A sum of squares for two coupled anharmonic coordinates

(a) A particle in two dimensions has H = −∇² + V with V = x⁴ − x²y/4 + y² (ħ²/2m = 1). E₀ is its lowest energy. Enclose E₀ between a sum of squares and a Gaussian.
(b) As in (a), with V = x⁴ − x²y/2 + y².
(c) As in (a), with V = x⁴ − x²y + y².

Bounds are rounded outwards (lower ones down, upper ones up). Gaps and percentages come from the rounded numbers as printed.

(a) For any real vector field W, H = ΣAᵢ†Aᵢ + U with Aᵢ = ∂ᵢ + Wᵢ and U = V + div W − |W|². So E₀ ≥ min U.

W = (9x/10, 9y/10) has div W = 9/5 and |W|² = 81x²/100 + 81y²/100, so
  U = x⁴ − x²y/4 − 81x²/100 + 19y²/100 + 9/5
    = (x² − y/8 − 17/40)² + x²/25 + (279/1600)(y − 85/279)² + 44729/27900
and E₀ ≥ 44729/27900 > 1.603.

W = (x, 24y/25 − 3/50) has div W = 49/25 and |W|² = x² + 576y²/625 − 72y/625 + 9/2500, so
  U = x⁴ − x²y/4 − x² + 49y²/625 + 72y/625 + 4891/2500
    = (x² − y/8 − 21/40)² + x²/20 + (2511/40000)(y − 107/837)² + 9373/5580
and E₀ ≥ 9373/5580 > 1.679.

Upper bound. Let ψ² be Gaussian with variances (α, β) and mean (0, y₀), so that its kinetic energy is 1/(4α) + 1/(4β). Here ⟨V⟩ = 3α² − y₀α/4 + y₀² + β. With α = 1/3, β = 1/2 and y₀ = 0, E₀ ≤ (3/4 + 1/2) + (1/3 + 1/2) = 25/12 < 2.084.

So 1.679 ≤ E₀ ≤ 2.084, a gap of 20% of the zero-point energy. Numerically (uncertified) E₀ ≈ 2.0575. On the same scale the lower bounds 1.603 and 1.679 miss it by 22% and 18%, and the upper by 1.3%.

(b) W = (5x/6, 5y/6) has div W = 5/3 and |W|² = 25x²/36 + 25y²/36, so
  U = x⁴ − x²y/2 − 25x²/36 + 11y²/36 + 5/3
    = (x² − y/4 − 7/18)² + x²/12 + (35/144)(y − 2/5)² + 598/405
and E₀ ≥ 598/405 > 1.476.

W = (x, 15y/16 − 1/8) has div W = 31/16 and |W|² = x² + 225y²/256 − 15y/64 + 1/64, so
  U = x⁴ − x²y/2 − x² + 31y²/256 + 15y/64 + 123/64
    = (x² − y/4 − 1/2)² + (15/256)(y − 2/15)² + 401/240
and E₀ ≥ 401/240 > 1.670.

Upper bound. Here ⟨V⟩ = 3α² − y₀α/2 + y₀² + β. With α = 1/3, β = 1/2 and y₀ = 0, E₀ ≤ (3/4 + 1/2) + (1/3 + 1/2) = 25/12 < 2.084.

So 1.670 ≤ E₀ ≤ 2.084, a gap of 20% of the zero-point energy. Numerically (uncertified) E₀ ≈ 2.0487. On the same scale the lower bounds 1.476 and 1.670 miss it by 28% and 18%, and the upper by 1.7%.

(c) W = (3x/4, 3y/4) has div W = 3/2 and |W|² = 9x²/16 + 9y²/16, so
  U = x⁴ − x²y − 9x²/16 + 7y²/16 + 3/2
    = (x² − y/2 − 9/32)² + (3/16)(y − 3/4)² + 1347/1024
and E₀ ≥ 1347/1024 > 1.31.

W = (11x/12, 5y/6 − 1/4) has div W = 7/4 and |W|² = 121x²/144 + 25y²/36 − 5y/12 + 1/16, so
  U = x⁴ − x²y − 121x²/144 + 11y²/36 + 5y/12 + 27/16
    = (x² − y/2 − 65/144)² + x²/16 + (1/18)(y − 5/16)² + 61309/41472
and E₀ ≥ 61309/41472 > 1.47.

W = (x, y − x²/2) has div W = 2 and |W|² = x⁴/4 − x²y + x² + y², so
  U = 3x⁴/4 − x² + 2
    = (3/4)(x² − 2/3)² + 5/3
and E₀ ≥ 5/3 > 1.66.

Upper bound. Here ⟨V⟩ = 3α² − y₀α + y₀² + β. With α = 1/3, β = 1/2 and y₀ = 1/6, E₀ ≤ (3/4 + 1/2) + (1/3 − 1/18 + 19/36) = 37/18 < 2.06.

So 1.66 ≤ E₀ ≤ 2.06, a gap of 20% of the zero-point energy. Numerically (uncertified) E₀ ≈ 2.012. On the same scale the lower bounds 1.31, 1.47 and 1.66 miss it by 35%, 27% and 17%, and the upper by 2.4%.